The spectral gap from a supersymmetric partner

(a) On the line let W = 2x³ − 1/4 and H₋ = −d²/dx² + W² − W′. Bound the gap Δ above its ground state.
(b) As in (a), with W = 2x³ − 3.

Bounds are rounded outwards (lower ones down, upper ones up). Percentages come from the rounded numbers as printed.

(a) With Q = d/dx + W, H₋ = Q†Q annihilates the normalizable exp(−∫W). QQ† has the same spectrum without that zero, so Δ is the lowest level of H = QQ† = −d²/dx² + V, with V = W² + W′. Here V = 4x⁶ − x³ + 6x² + 1/16.

The Bakry–Émery bound Δ ≥ inf 2W′ says nothing, as 2W′ = 12x² gets down to 0.

For real w(x), integrating ‖ψ′ + wψ‖² by parts gives H = A†A + U, with A = d/dx + w and U = V + w′ − w². As A†A ≥ 0, Δ ≥ inf U, and a number lies under U if the difference can be written with no negative term.

With w = ax, U = 4x⁶ − x³ + (6 − a²)x² + a + 1/16, and inf U is largest near a = 2.41. For w = 12x/5,
  w′ = 12/5 and w² = 144x²/25
  U = 4x⁶ − x³ + 6x²/25 + 197/80
  U − 29/12 = 4x⁶ − x³ + 6x²/25 + 11/240 = (x − 1/2)²[4x²(x + 1/2)² + 2(x + 1/4)² + 17/520] + (108/325)(x − 5/36)² ≥ 0
so Δ ≥ 29/12 > 2.416.

With w = bx³ + ax, U = (4 − b²)x⁶ − 2abx⁴ − x³ + (−a² + 3b + 6)x² + a + 1/16, and inf U is largest near a = 2.54 and b = 0.612. For w = 17x³/25 + 63x/25,
  w′ = 51x²/25 + 63/25 and w² = 289x⁶/625 + 2142x⁴/625 + 3969x²/625
  U = 2211x⁶/625 − 2142x⁴/625 − x³ + 1056x²/625 + 1033/400
  U − 129/50 = (2211/625)x²(x² − 7/12)² + (7/10)x²(x − 5/7)² + 1081x²/8400 + 1/400 ≥ 0
so Δ ≥ 129/50 = 2.58.

With w = kx³ + bx + a, U = (4 − k²)x⁶ − 2bkx⁴ − (2ak + 1)x³ + (−b² + 3k + 6)x² − 2abx − a² + b + 1/16, and inf U is largest near a = −0.0723, b = 2.65 and k = 0.646. For w = 2x³/3 + 8x/3 − 1/12,
  w′ = 2x² + 8/3 and w² = 4x⁶/9 + 32x⁴/9 − x³/9 + 64x²/9 − 4x/9 + 1/144
  U = 32x⁶/9 − 32x⁴/9 − 8x³/9 + 8x²/9 + 4x/9 + 49/18
  U − 8/3 = (32/9)(x + 1/2)²(x² − x/2 − 1/4)² ≥ 0
so Δ ≥ 8/3 > 2.666.

No orthogonality is needed for an upper bound on the partner. Take ψ = φ = e^(−3x²/2), so that ψ′/φ = −3x. Averaging over the normalized φ², x is Gaussian with mean 0 and variance 1/6, so ⟨x²⟩ = 1/6, ⟨x³⟩ = 0 and ⟨x⁶⟩ = 5/72. Then
  kinetic = ⟨9x²⟩ = 3/2
  potential = ⟨4x⁶ − x³ + 6x² + 1/16⟩ = 5/18 + 1 + 1/16 = 193/144
and Δ ≤ 3/2 + 193/144 = 409/144 < 2.841.

So 2.666 ≤ Δ ≤ 2.841, a gap of 6.3% of Δ itself. Numerically (uncertified) Δ ≈ 2.7939. On the same scale the lower bounds 2.416, 2.580 and 2.666 miss it by 14%, 7.7% and 4.6%, and the upper by 1.7%.

(b) Here V = 4x⁶ − 12x³ + 6x² + 9.

The Bakry–Émery bound Δ ≥ inf 2W′ says nothing, as 2W′ = 12x² gets down to 0.

With w = ax³, U = (4 − a²)x⁶ − 12x³ + (3a + 6)x² + 9, and inf U is largest near a = 1.00. For w = x³,
  w′ = 3x² and w² = x⁶
  U = 3x⁶ − 12x³ + 9x² + 9
  U − 9 = 3x⁶ − 12x³ + 9x² = x²(x − 1)²[3(x + 1)² + 6] ≥ 0
so Δ ≥ 9.

With w = sx³ + kx² + bx + a, U = (4 − s²)x⁶ − 2ksx⁵ − (2bs + k²)x⁴ − (2as + 2bk + 12)x³ + (−2ak − b² + 3s + 6)x² + (2k − 2ab)x − a² + b + 9, and inf U is largest near a = −0.753, b = 1.30, k = −1.06 and s = 1.55. For w = 3x³/2 − x² + 5x/4 − 3/4,
  w′ = 9x²/2 − 2x + 5/4 and w² = 9x⁶/4 − 3x⁵ + 19x⁴/4 − 19x³/4 + 49x²/16 − 15x/8 + 9/16
  U = 7x⁶/4 + 3x⁵ − 19x⁴/4 − 29x³/4 + 119x²/16 − x/8 + 155/16
  U − 77/8 = (1/16)(x − 1)² + (7/4)x²(x² + 6x/7 − 19/10)² + (43/70)x²(x − 217/172)² + 2743x²/34400 ≥ 0
so Δ ≥ 77/8 > 9.62.

Take ψ = φ = e^(−3(x − 1/2)²/2), so that ψ′/φ = 3/2 − 3x. Averaging over the normalized φ², x is Gaussian with mean 1/2 and variance 1/6, so ⟨x⟩ = 1/2, ⟨x²⟩ = 5/12, ⟨x³⟩ = 3/8 and ⟨x⁶⟩ = 319/576. Then
  kinetic = ⟨9x² − 9x + 9/4⟩ = 15/4 − 9/2 + 9/4 = 3/2
  potential = ⟨4x⁶ − 12x³ + 6x² + 9⟩ = 319/144 − 9/2 + 5/2 + 9 = 1327/144
and Δ ≤ 3/2 + 1327/144 = 1543/144 < 10.72.

So 9.62 ≤ Δ ≤ 10.72, a gap of 11% of Δ itself. Numerically (uncertified) Δ ≈ 10.380. On the same scale the lower bounds 9.00 and 9.62 miss it by 13% and 7.3%, and the upper by 3.3%.